Testing nine moments of two boson modes

The a are boson annihilation operators. Does any state have these means?
  (a) ⟨a₂³⟩ = −0.1, ⟨a₂⁴⟩ = 0, ⟨a₁a₂²⟩ = −0.2, ⟨a₁†a₁⟩ = 0.84, ⟨a₂†a₁⟩ = 0.16, ⟨a₂†a₂⟩ = 0.24, ⟨a₂†a₂²⟩ = −0.08, ⟨a₂†²a₁⟩ = 0.16, ⟨a₂†²a₂²⟩ = 0.06
  (b) ⟨a₂³⟩ = 0, ⟨a₂⁴⟩ = 0, ⟨a₁a₂²⟩ = 0, ⟨a₁†a₁⟩ = 1.12, ⟨a₂†a₁⟩ = −0.08, ⟨a₂†a₂⟩ = 0.34, ⟨a₂†a₂²⟩ = 0.12, ⟨a₂†²a₁⟩ = 0.16, ⟨a₂†²a₂²⟩ = 0.08
  (c) ⟨a₂³⟩ = 0, ⟨a₂⁴⟩ = 0.6, ⟨a₁a₂²⟩ = −0.4, ⟨a₁†a₁⟩ = 0.9, ⟨a₂†a₁⟩ = 0.45, ⟨a₂†a₂⟩ = 0.9, ⟨a₂†a₂²⟩ = 0.6, ⟨a₂†²a₁⟩ = −0.4, ⟨a₂†²a₂²⟩ = 0.9
  (d) ⟨a₂³⟩ = 0, ⟨a₂⁴⟩ = 0, ⟨a₁a₂²⟩ = 0, ⟨a₁†a₁⟩ = 1.05, ⟨a₂†a₁⟩ = −0.3, ⟨a₂†a₂⟩ = 0.45, ⟨a₂†a₂²⟩ = −0.2, ⟨a₂†²a₁⟩ = 0.2, ⟨a₂†²a₂²⟩ = 0.2

(a) For A = x₁·a₁ + x₂·a₂ + x₃·a₂†² + x₄·a₂² with real x, every state has ⟨A†A⟩ = xᵀMx ≥ 0. Here Mᵢⱼ is the real part of ⟨Oᵢ†Oⱼ⟩, for the operators O in A. The given means are real, so the adjoint of each operator has the same mean:
  M₁₁ = ⟨a₁†a₁⟩; M₁₂ = ⟨a₂†a₁⟩; M₁₃ = ⟨a₁a₂²⟩; M₁₄ = ⟨a₂†²a₁⟩
  M₂₂ = ⟨a₂†a₂⟩; M₂₃ = ⟨a₂³⟩; M₂₄ = ⟨a₂†a₂²⟩
  M₃₃ = 2 + 4⟨a₂†a₂⟩ + ⟨a₂†²a₂²⟩; M₃₄ = ⟨a₂⁴⟩
  M₄₄ = ⟨a₂†²a₂²⟩
With the given numbers, M = [[0.84, 0.16, −0.2, 0.16], [0.16, 0.24, −0.1, −0.08], [−0.2, −0.1, 3.02, 0], [0.16, −0.08, 0, 0.06]]. No principal 2 × 2 minor is negative. Completing squares,
  50xᵀMx = (1/3)(8x₁ − 4x₂ + 3x₄)² + (1/60)(56x₁ + 20x₂ − 15x₃)² + (1/2356)(16x₁ + 589x₃)² − (93382/2945)x₁².

The squared forms are independent, so a negative coefficient makes xᵀMx negative for some x, and no state has these means. For example, A = a₁ − a₂ − 3a₂² demands −2⟨a₂†a₁⟩ + ⟨a₁†a₁⟩ + ⟨a₂†a₂⟩ − 6⟨a₂†²a₁⟩ + 6⟨a₂†a₂²⟩ + 9⟨a₂†²a₂²⟩ ≥ 0, but −2·0.16 + 0.84 + 0.24 − 6·0.16 + 6·(−0.08) + 9·0.06 = −0.14.

(b) With the given numbers, M = [[1.12, −0.08, 0, 0.16], [−0.08, 0.34, 0, 0.12], [0, 0, 3.44, 0], [0.16, 0.12, 0, 0.08]]. Completing squares,
  50xᵀMx = 172x₃² + (4x₁ + 3x₂ + 2x₄)² + 8(−2x₁ + x₂)² + 8x₁².

No square has a negative coefficient, which proves nothing by itself. But the means are those of (1 + 4a₁† + 3a₂† − 2a₁†a₂† + 3a₁†² + a₂†²)|0⟩, of squared norm 50.

(c) With the given numbers, M = [[0.9, 0.45, −0.4, −0.4], [0.45, 0.9, 0, 0.6], [−0.4, 0, 6.5, 0.6], [−0.4, 0.6, 0.6, 0.9]]. Completing squares,
  20xᵀMx = (1/2)(3x₁ + 6x₂ + 4x₄)² + (2/5)(−7x₁ + 6x₃ + 5x₄)² + (2/1445)(22x₁ + 289x₃)² − (3913/578)x₁².

No state has these means: A = a₁ − a₂ + a₂² demands −2⟨a₂†a₁⟩ + ⟨a₁†a₁⟩ + ⟨a₂†a₂⟩ + 2⟨a₂†²a₁⟩ − 2⟨a₂†a₂²⟩ + ⟨a₂†²a₂²⟩ ≥ 0, but −2·0.45 + 0.9 + 0.9 + 2·(−0.4) − 2·0.6 + 0.9 = −0.2.

(d) With the given numbers, M = [[1.05, −0.3, 0, 0.2], [−0.3, 0.45, 0, −0.2], [0, 0, 4, 0], [0.2, −0.2, 0, 0.2]]. Completing squares,
  20xᵀMx = 80x₃² + 4(x₁ − x₂ + x₄)² + (1/5)(−2x₁ + 5x₂)² + (81/5)x₁².

The means pass, and are those of (−1 + 2a₁† − 2a₂† + a₁†a₂† − 2a₁†² + a₂†²)|0⟩, of squared norm 20.